A strict-correlation bound on the ground state of two electrons hopping on 6 sites of a square lattice

A finite lattice model has two spin-polarized electrons, at most one per site. The sites are A (0,0), B (1,0), C (2,0), D (0,1), E (1,1), F (1,2):

  A B C
  D E
    F

The Coulomb pair energy 60/r is rounded to w = 60, 42, 30, 27 at squared distances r² = 1, 2, 4, 5. A neutralizing background, −(1/3)Σ_j w_ij, gives the rounded site energies v = A −73, B −84, C −62, D −77, E −88, F −62. With n_i counting the particles on site i, the Hamiltonian is Ĥ = T + Σ v_i n_i + W, where W is the total repulsion and T hops with amplitude −t = −5 along the bonds AB, AD, BC, BE, DE, EF. E₀ is its lowest eigenvalue.

Bounds are rounded outwards (lower ones down, upper ones up). Gaps come from the printed numbers.

The pair energies are
   B  C  D  E  F
A 60 30 60 42 27
B    60 42 60 30
C       27 42 27
D          60 42
E             60

Upper bounds. Without hopping, a best configuration (list of occupied sites) is AE, with repulsion 42 and site energy −161, so E₀ ≤ −119. A trial vector from diagonalizing 15 states gives E₀ ≤ −127.81, with ⟨n⟩ = A 0.28, B 0.60, C 0.12, D 0.31, E 0.50, F 0.19. Gaps are relative to the 8.81 that hopping gains.

Lower bounds. For any potential u, Ĥ = (T + Σ (v_i + u_i) n_i) + (W − Σ u_i n_i). The first part describes free fermions, and is at least the sum of its lowest filled levels, which are rounded down here. The second is classical, and is at least its minimum over the 15 configurations.
1. Take u = 0. The filled levels sum to −94.01 − 83.57 = −177.58. The classical minimum is 27, at AF (tied with CD and CF). So E₀ ≥ −150.58 (gap 258%).
2. Take u = −v, which leaves bare hopping. The filled levels sum to −11.24 − 4.01 = −15.25. The classical minimum is 42 − 161 = −119, at AE (tied with BD). So E₀ ≥ −134.25 (gap 73%).
3. Take the mean field of the trial occupations, Σ_{j≠i} w_ij ⟨n_j⟩, rounded and shifted: u = (12, 1, 7, 11, 11, 0). The filled levels sum to −87.87 − 77.31 = −165.18. The classical minimum is 27 − 18 = 9, at CD. So E₀ ≥ −156.18 (gap 322%).
4. Maximize over u, which is Kohn–Sham theory with the strictly correlated functional, and round: u = (5, 16, 1, 12, 23, 0). The filled levels sum to −77.56 − 68.49 = −146.05. The classical minimum is 42 − 28 = 14, at AE (tied with BD, BF and CD). So E₀ ≥ −132.05 (gap 48%).

Before u is rounded, mixtures of the free ground states and of the classical minima share one density, A 0.59, B 0.37, C 0.04, D 0.15, E 0.59, F 0.26 (uncertified). The gap of 4.24 has two sources: the trial vector lies 1.31 above step 4's sum of levels and 2.93 above its classical minimum. Eight of the vector's likeliest configurations are
configuration | repulsion W | Σu | W − Σu above its minimum | probability
BD | 42 | 28 | 0 | 0.238
BE | 60 | 39 | 7 | 0.232
AE | 42 | 28 | 0 | 0.215
BF | 30 | 16 | 0 | 0.129
CD | 27 | 13 | 0 | 0.059
AF | 27 | 5 | 8 | 0.048
CE | 42 | 24 | 4 | 0.046
AD | 60 | 17 | 29 | 0.016

Changing the hopping, with u optimized anew and each gap relative to that hopping's gain:
t | E₀ ≥, with u = 0 | E₀ ≥, best u | E₀ ≤ | gap
1 | −145.3 | −121.236 | −119.477 | 369%
3 | −147.3 | −126.47 | −122.88 | 93%
5 | −150.6 | −132.05 | −127.81 | 48%
10 | −162.0 | −146.43 | −141.77 | 20%
30 | −218.7 | −206.70 | −201.46 | 6.4%
100 | −430.2 | −419.88 | −414.28 | 1.9%